Bounds from the relative motion of a pair: 2 electrons (1 up, 1 down) in a 3D trap at coupling 3

In the 3D continuum and in oscillator units, 2 electrons (1 up, 1 down) have H = Σ (pᵢ² + rᵢ²)/2 + Σ 3/rᵢⱼ, with one pair. Bound the lowest energy E.

Final and intermediate bounds are rounded outwards (lower ones down, upper ones up), with their coefficients rounded in the safe direction. Gaps come from the printed bounds.

1. Hall and Post's identity. Σ pᵢ² = ((Σ pᵢ)² + Σ (pᵢ − pⱼ)²)/2, and the same holds for positions. So H is the centre of mass, at 3/2, plus h = −∇² + r²/4 + 3/r.

2. The pair. If φu > 0 and Q = r(h − ε)(φu)/φ ≥ 0, then h ≥ ε at that angular momentum, by Barta's inequality. The polynomial u is the series solution of Q = 0, cut off and rounded down.
ε = 3.29, φ = exp(−0.205r²): Q = −ru″ − (2 − 0.82r²)u′ + (3 − 2.06r + 0.0819r³)u.
Then u = 1 + 1.5r gives Q ≥ 2.44r − 1.86r² + 0.0819r³ + 0.122r⁴ ≥ r(r − 2.042)²(0.58014 + 0.122r), term by term.
Hence E ≥ 3/2 + 3.29 = 4.79.

3. A trial state. With both in exp(−r²/2), the relative motion has the oscillator energy 3/2, half of it kinetic, and Σ⟨1/rᵢⱼ⟩ = √(2/π) ≤ 0.79789.

4. The upper bound. Stretching only the relative coordinates by t gives ⟨H⟩ ≤ 3/2 + 3/(4t²) + 3t²/4 + 2.3937/t. At t = 1.33, E ≤ 5.051.

Result: 4.79 ≤ E ≤ 5.051. The gap is 12.7% of the trial energy's rise above the free level, 5.051 − 3 = 2.051. The pair's numerical solution, which guided each ε, would raise 4.79 to 4.915 (uncertified).

Second case. 2 electrons (1 up, 1 down) have H = Σ (pᵢ² + rᵢ²)/2 + Σ 5/rᵢⱼ, with one pair.

1. Hall and Post's identity. Σ pᵢ² = ((Σ pᵢ)² + Σ (pᵢ − pⱼ)²)/2, and the same holds for positions. So H is the centre of mass, at 3/2, plus h = −∇² + r²/4 + 5/r.

2. The pair.
ε = 4.13, φ = exp(−0.16r²): Q = −ru″ − (2 − 0.64r²)u′ + (5 − 3.17r + 0.1476r³)u.
Then u = 1 + 2.5r gives Q ≥ 9.33r − 6.33r² + 0.147r³ + 0.369r⁴ ≥ r(r − 2.263)²(1.8170 + 0.369r), term by term.
ε = 4.34, φ = exp(−0.23r²): Q = −ru″ − (2 − 0.92r²)u′ + (5 − 2.96r + 0.0384r³)u.
Then u = 1 + 2.5r + 1.59r² gives Q ≥ 2.85r² − 1.743r³ + 0.096r⁴ + 0.06105r⁵ ≥ r²(r − 2.61)²(0.4146 + 0.06105r), term by term.
The first polynomial gives E ≥ 3/2 + 4.13 = 5.63, and the last E ≥ 3/2 + 4.34 = 5.84.

3. A trial state. As in the last case.

4. The upper bound. Stretching only the relative coordinates by t gives ⟨H⟩ ≤ 3/2 + 3/(4t²) + 3t²/4 + 3.9895/t. At t = 1.5, E ≤ 6.181.

Result: 5.84 ≤ E ≤ 6.181. Relative to the trial energy's rise above the free level, 6.181 − 3 = 3.181, the gaps are 17.3% (first polynomial) and 10.7% (last polynomial). The pair's numerical solution would raise 5.84 to 5.895 (uncertified).

Third case. 2 electrons (1 up, 1 down) have H = Σ (pᵢ² + rᵢ²)/2 + Σ 7/rᵢⱼ, with one pair.

1. Hall and Post's identity. Σ pᵢ² = ((Σ pᵢ)² + Σ (pᵢ − pⱼ)²)/2, and the same holds for positions. So H is the centre of mass, at 3/2, plus h = −∇² + r²/4 + 7/r.

2. The pair.
ε = 4.9, φ = exp(−0.14r²): Q = −ru″ − (2 − 0.56r²)u′ + (7 − 4.06r + 0.1716r³)u.
Then u = 1 + 3.5r gives Q ≥ 20.4r − 12.3r² + 0.171r³ + 0.600r⁴ ≥ r(r − 2.521)²(3.1962 + 0.600r), term by term.
ε = 5.14, φ = exp(−0.205r²): Q = −ru″ − (2 − 0.82r²)u′ + (7 − 3.91r + 0.0819r³)u.
Then u = 1 + 3.5r + 3.43r² gives Q ≥ 0.01r + 13.19r² − 7.705r³ + 0.2866r⁴ + 0.2809r⁵ ≥ r²(r − 2.703)²(1.8051 + 0.2809r), term by term.
ε = 5.239, φ = exp(−0.24r²): Q = −ru″ − (2 − 0.96r²)u′ + (7 − 3.799r + 0.0196r³)u.
Then u = 1 + 3.5r + 3.450r² + 1.184r³ gives Q ≥ 0.001r + 0.0055r² + 1.8250r³ − 1.0195r⁴ + 0.06762r⁵ + 0.023206r⁶ ≥ r³(r − 2.977)²(0.20578 + 0.023206r), term by term.
The first polynomial gives E ≥ 3/2 + 4.9 = 6.4, and the last E ≥ 3/2 + 5.239 = 6.739.

3. A trial state. As in the last case.

4. The upper bound. Stretching only the relative coordinates by t gives ⟨H⟩ ≤ 3/2 + 3/(4t²) + 3t²/4 + 5.5853/t. At t = 1.63, E ≤ 7.202.

Result: 6.739 ≤ E ≤ 7.202. Relative to the trial energy's rise above the free level, 7.202 − 3 = 4.202, the gaps are 19.1% (first polynomial) and 11.0% (last polynomial). The pair's numerical solution would raise 6.739 to 6.760 (uncertified).